²²Na in the d5/2–s1/2–d3/2 shell model with pairing and quadrupole forces, spin 4

²²Na is modelled as three protons and three neutrons outside an inert ¹⁶O core, in the finite basis of the orbits 0d5/2, 1s1/2 and 0d3/2 at ε = 0, 0.9 and 5.1 MeV. They interact only through isovector pairing of time-reversed states, with G = 0.8 MeV (so that a J = 0 pair in one orbit gains (j + ½)G), and the force −0.2 MeV·(r₁r₂/b²)² P₂(cos θ₁₂) between distinct nucleons, for oscillator orbitals of length b. Bound E, the lowest of the 1,034 levels with spin I = 4.

Bounds are rounded outwards (lower ones down, upper ones up). Gaps come from the printed numbers, and each set of other percentages is rounded to sum to 100%, counting any unlisted rest.

Diagonal elements of the interaction V, in MeV:
d5/2–d5/2, J = 0…5: −2.96, −0.37, −0.06, 0.23, 0.28, −0.20
d5/2–s1/2, J = 2, 3: 0.08, −0.40 (T = 0) and −0.08, 0.40 (T = 1)
d5/2–d3/2, J = 1…4: −0.43, 0.15, 0.22, −0.20 (T = 0) and −0.35, −0.04, 0.40, −0.08 (T = 1)
s1/2–s1/2, J = 0, 1: −0.80, 0
s1/2–d3/2, J = 1, 2: −0.40, −0.08 (T = 0) and 0.40, 0.08 (T = 1)
d3/2–d3/2, J = 0…3: −2.09, −0.10, 0.29, −0.10
Between J = 0 pairs in d5/2, s1/2, d3/2, V ≈ [−2.96, −2.08, −2.13; −2.08, −0.80, −1.70; −2.13, −1.70, −2.09].

Average over all determinants of protons (d5/2)³, neutrons (d5/2)³. Pair counts times means of the unrounded V, isospin 0 then 1, are 5.25·(−0.080) + 9.75·(−0.048) for d5/2–d5/2. With Σε = 0, this centroid, taken without regard to spin, is −0.89.

H is the sum over 15 pairs of V + (ε₁ + ε₂)/5, whose lowest eigenvalues, with their (J, T), are at least −5.473 (0, 1), −0.859 (1, 0), −0.719 (3, 0) and −0.554 (2, 1). So E ≥ 15·(−5.473) ≥ −82.10. By Yang's bound one pair state holds at most 6·20/(2·24) = 5/2 pairs, so filling the multiplets gives E ≥ (15/2)·(−5.473) + (15/2)·(−0.859) ≥ −47.49.

Minimizing ⟨H⟩ over two-body density matrices that obey necessary conditions gives a lower bound. Coupled to good angular momentum, the matrix has 63 entries, with ⟨I²⟩ = 20 (which fixes the spin only on average). D, Q and G require ⟨O†O⟩ ≥ 0 for O = aa, a†a† and a†a, and T1 and T2 require ⟨O†O + OO†⟩ ≥ 0 for a†a†a† and a†a†a, in blocks labelled by the rank and isospin of O. Where a row's optimum clearly violates a block not yet imposed, one is named.
conditions | blocks, largest size | E ≥ | gap | violated eigenvalue | time
D | 10, 5 | −50.35 | 660% | G(1, 0): −1.4 | 20 ms
DQ | 20, 5 | −50.35 | 660% | G(1, 0): −1.4 | 40 ms
DG | 22, 8 | −15.73 | 128% | T2(3/2, 1/2): −0.17 | 60 ms
DQG | 32, 8 | −15.73 | 128% | T2(3/2, 1/2): −0.17 | 70 ms
+T1 | 45, 22 | −15.72 | 128% | T2(3/2, 1/2): −0.16 | 0.1 s
+T2 | 60, 66 | −11.72 | 66% | – | 0.7 s
From above, diagonalization (2,804 states, 0.3 s) gives −7.40. So −11.72 ≤ E ≤ −7.40 MeV, with the lower bound from the +T2 row, whose own certificate isn't printed. Gaps to that upper bound are shares of 6.51 MeV, the trial state's gain below the centroid.

In the trial state, the DQG certificate's squares make up its gap of 8.33 MeV (G 77%, D 23%). Of its 12 G blocks, these matter most. Listed, from unrounded values, are the lowest eigenvalue at the DQ optimum, the MeV lost if the block is dropped, its squares' value in the trial state, and the main transitions in its leading square.
block | eigenvalue | loss | value | transitions
(0, 1) | −0.42 | 4.2 | 1.58 | 46% d5/2→d5/2, 32% d3/2→d3/2, 22% s1/2→s1/2
(3, 0) | −0.71 | 2.1 | 1.67 | 37% s1/2→d5/2, 30% d5/2→s1/2, 20% d5/2→d5/2
(1, 0) | −1.42 | 1.9 | 0.33 | 64% d3/2→d5/2, 18% d3/2→d3/2, 8% d5/2→d3/2
(2, 0) | −0.77 | 0.85 | 0.52 | 77% d3/2→s1/2, 15% s1/2→d3/2
(1, 1) | −0.56 | 0.59 | 1.04 | 57% d3/2→d5/2, 23% d5/2→d5/2, 10% s1/2→s1/2
(5, 0) | −0.30 | 0.21 | 1.03 | 100% d5/2→d5/2
(4, 0) | −0.38 | 0.12 | 0.21 | 88% d3/2→d5/2, 12% d5/2→d3/2

The orbits' occupations (uncertified), and the number of pairs in the fullest J = 0 isotriplet:
optimum | d5/2 | s1/2 | d3/2 | pairs
DQ | 3.70 | 1.42 | 0.89 | 9.44
DQG | 4.40 | 1.21 | 0.40 | 2.86
+T1 | 4.38 | 1.20 | 0.42 | 2.86
+T2 | 4.86 | 0.79 | 0.35 | 2.30
diagonalization | 5.05 | 0.73 | 0.22 | 1.65

The lowest level of each of these spins, with the same H, has these two lower bounds and upper bound:
I | DQG | +T2 | E ≤
0 | −17.08 | −14.08 | −12.10
1 | −16.97 | −14.08 | −7.75
2 | −16.72 | −13.59 | −8.69
3 | −16.32 | −12.81 | −7.78
4 | −15.73 | −11.72 | −7.40
5 | −14.86 | −10.28 | −7.60
6 | −13.48 | −8.48 | −4.31
These figures can't order I = 1, 2 or 3 against I = 0. Above the I = 0 level, I = 5 lies at 1.82 to 6.48, I = 4 lies at 0.38 to 6.68 and I = 6 lies at 3.62 to 9.77 MeV. A mixture of the I = 0 and 5 trial states has the same ⟨I²⟩ as I = 4 and an energy of at most −9.10, so no further positivity condition could lift that spin's bound above that energy.